Ten impenetrable particles of unequal masses

Point particles of masses 2, 4, 4, 4, 6, 2, 2, 2, 1 and 3 keep that order in a hard box of length 1. H = −Σ(1/mᵢ)∂ᵢ², and ψ vanishes at every contact, so this is a billiard in a 10-simplex. Bound its ground energy E, in units of π².

Bounds are rounded outwards (lower ones down, upper ones up). Percentages come from the printed bounds.

Equal masses m are free fermions with E = 385/m, and adding mass lowers E, so 385/6 ≤ E ≤ 385.

Let s₀, …, s₁₀ be the gaps. Their product φ is positive, and its local energy Hφ/φ, whose minimum is a lower bound (Barta), is 1/(s₀s₁) + 1/(2s₁s₂) + 1/(2s₂s₃) + 1/(2s₃s₄) + 1/(3s₄s₅) + 1/(s₅s₆) + 1/(s₆s₇) + 1/(s₇s₈) + 2/(s₈s₉) + 2/(3s₉s₁₀). Apply AM–GM with the weights (8, 4, 5, 5, 3, 6, 6, 5, 8, 6)/56. The resulting monomial is least at s = (8, 12, 9, 10, 8, 9, 12, 11, 13, 14, 6)/112, so π²E ≥ 8×56³/(6⁶·8²⁴·9¹⁸·10¹⁵·11¹¹·12³⁶·13¹³·14¹⁴·16¹²·18⁹·20¹⁰)^(1/56), or E ≥ 93.93.

Dropping the kinetic energy of every (k + 1)-th particle turns it into a wall that may stand anywhere. A block between walls costs e/length², and by Hölder the blocks together cost at least (Σ∛e)³. Unequal blocks are triangles and tetrahedra, certified by finite elements. Their e and all cube roots are rounded down.

k | frozen particles | blocks' masses and e | cost
1 | 1, 3, 5, 7, 9 | (4) 1/4; (4) 1/4; (2) 1/2; (2) 1/2; (3) 1/3 | (0.629 + 0.629 + 0.793 + 0.793 + 0.693)³ ≥ 44.24
1 | 2, 4, 6, 8, 10 | (2) 1/2; (4) 1/4; (6) 1/6; (2) 1/2; (1) 1 | (0.793 + 0.629 + 0.550 + 0.793 + 1)³ ≥ 53.36
2 | 1, 4, 7, 10 | (4, 4) 5/4; (6, 2) 1.555; (2, 1) 3.643 | (1.077 + 1.158 + 1.538)³ ≥ 53.71
2 | 2, 5, 8 | (2) 1/2; (4, 4) 5/4; (2, 2) 5/2; (1, 3) 3.111 | (0.793 + 1.077 + 1.357 + 1.459)³ ≥ 102.8
2 | 3, 6, 9 | (2, 4) 1.821; (4, 6) 1.031; (2, 2) 5/2; (3) 1/3 | (1.221 + 1.010 + 1.357 + 0.693)³ ≥ 78.45
3 | 1, 5, 9 | (4, 4, 4) 7/2; (2, 2, 2) 7; (3) 1/3 | (1.518 + 1.912 + 0.693)³ ≥ 70.08
3 | 2, 6, 10 | (2) 1/2; (4, 4, 6) 3.062; (2, 2, 1) 9.163 | (0.793 + 1.452 + 2.092)³ ≥ 81.57
3 | 3, 7 | (2, 4) 1.821; (4, 6, 2) 4.173; (2, 1, 3) 7.924 | (1.221 + 1.609 + 1.993)³ ≥ 112.1
3 | 4, 8 | (2, 4, 4) 4.581; (6, 2, 2) 5.063; (1, 3) 3.111 | (1.660 + 1.717 + 1.459)³ ≥ 113.0

Each particle moves in k of its k + 1 rows, so E ≥ 44.24 + 53.36 ≥ 97.60, E ≥ (53.71 + 102.8 + 78.45)/2 ≥ 117.4 and E ≥ (70.08 + 81.57 + 112.1 + 113.0)/3 ≥ 125.5. From above, try Πsᵃ, with a power a for each gap.

gap | adjacent Σ1/m | a | Σ(1/m)/(2a − 1) | mean s
s₀ | 1/2 | 5/4 | 1/3 | 3.5/42.5 = 0.082
s₁ | 1/2 + 1/4 = 3/4 | 3/2 | 3/8 | 4/42.5 = 0.094
s₂ | 1/4 + 1/4 = 1/2 | 5/4 | 1/3 | 3.5/42.5 = 0.082
s₃ | 1/4 + 1/4 = 1/2 | 5/4 | 1/3 | 3.5/42.5 = 0.082
s₄ | 1/4 + 1/6 = 5/12 | 5/4 | 5/18 | 3.5/42.5 = 0.082
s₅ | 1/6 + 1/2 = 2/3 | 3/2 | 1/3 | 4/42.5 = 0.094
s₆ | 1/2 + 1/2 = 1 | 3/2 | 1/2 | 4/42.5 = 0.094
s₇ | 1/2 + 1/2 = 1 | 3/2 | 1/2 | 4/42.5 = 0.094
s₈ | 1/2 + 1 = 3/2 | 7/4 | 3/5 | 4.5/42.5 = 0.106
s₉ | 1 + 1/3 = 4/3 | 7/4 | 8/15 | 4.5/42.5 = 0.106
s₁₀ | 1/3 | 5/4 | 2/9 | 3.5/42.5 = 0.082

With Σ(2a + 1) = 42.5 and the fourth column's sum, Dirichlet's integral gives π²E ≤ 41.5×40.5×(521/120)/4. A polynomial factor improves on it:

degree | terms | E ≤ | excess over 125.5 | time
0 | 1 | 184.9 | 47% | 8 ms
1 | 11 | 181.1 | 44% | 9 ms
2 | 66 | 168.6 | 34% | 20 ms
3 | 286 | 164.5 | 31% | 0.2 s

So 125.5 ≤ E ≤ 164.5, where the lower bound is that of k = 3. The last trial state has the mean gaps (0.079, 0.091, 0.080, 0.080, 0.076, 0.090, 0.101, 0.102, 0.117, 0.112, 0.072).